Sums of squares for a spin-½ chain with XIX, YXY and XZ terms

Each site n ∈ ℤ has a spin ½, with Pauli matrices Xₙ, Yₙ, Zₙ, and

H = Σₙ [−XₙXₙ₊₂ + 0.5 YₙXₙ₊₁Yₙ₊₂ − XₙZₙ₊₁].

Bound the ground-state energy per site, e, by writing H as a constant plus squares.

Bounds are rounded outwards (lower ones down, upper ones up), but values after ≈ are rounded to the nearest. Gaps come from the printed numbers, unless stated otherwise.

Term by term, e ≥ −2.5. Anticommuting terms do better: (−X₁X₃ − X₂Z₃ + 0.5Y₃X₄Y₅)² = 2.25, so e ≥ −1.5.

A square A†A has a nonnegative mean, and a Pauli string's lies in [−1, 1]. Write ≃ for equality once summed over translates.
A = 3 − 2X₂Z₃ − 2X₁X₃ + Y₃X₄Y₅ has A†A = 18 − 12X₂Z₃ − 12X₁X₃ + 6Y₃X₄Y₅ ≃ 18 − 12X₁Z₂ − 12X₁X₃ + 6Y₁X₂Y₃.
The summand of H is then ≃ (1/12) A†A − 3/2, so e ≥ −3/2 ≈ −1.5000. That does no better than the anticommuting sets.

Matrix-product states of bond dimension χ give e ≤ −1.297 (χ = 2), −1.338 (χ = 4) and −1.340 (χ = 8 to 32). The best product state found has −1.207, which puts the correlation energy at about 0.133. Gaps to −1.340 below are fractions of that.

A semidefinite program finds the best squares built from all strings, of limited length, in a window of sites, with leftover terms of H bounded by their size:

most factors | most sites spanned | window | strings | e ≥ | gap | time
1 | 1 | 4 | 13 | −2.5 | 872% | 0.02 s
1 | 1 | 12 | 37 | −2.5 | 872% | 0.03 s
2 | 2 | 4 | 40 | −1.650 | 233% | 0.03 s
2 | 2 | 10 | 112 | −1.519 | 135% | 0.4 s
2 | 3 | 6 | 100 | −1.410 | 53% | 0.3 s
3 | 3 | 4 | 112 | −1.650 | 233% | 0.2 s
3 | 3 | 6 | 208 | −1.403 | 47% | 2 s
2 | 3 | 10 | 184 | −1.386 | 35% | 3 s

So −1.386 ≤ e ≤ −1.340. The lower bound comes from the row (2, 3, 10), by a separate certificate that is not printed. The row (2, 3, 6) falls from −1.410 to −1.433 when the squares may not use Yₙ anywhere, −1.424 without XₙXₙ₊₁, −1.419 without Xₙ, −1.417 without XₙYₙ₊₁, −1.416 without XₙZₙ₊₂, −1.416 without ZₙXₙ₊₂ and −1.413 without Zₙ. Dropping the identity alone widens its unrounded gap by under 2%. Other strings, which it uses no more than these, were not tested.

uncertified mean | best row's optimum | trial state
XₙXₙ₊₂ | 0.732 | 0.718
YₙXₙ₊₁Yₙ₊₂ | −0.402 | −0.305
XₙZₙ₊₁ | 0.453 | 0.470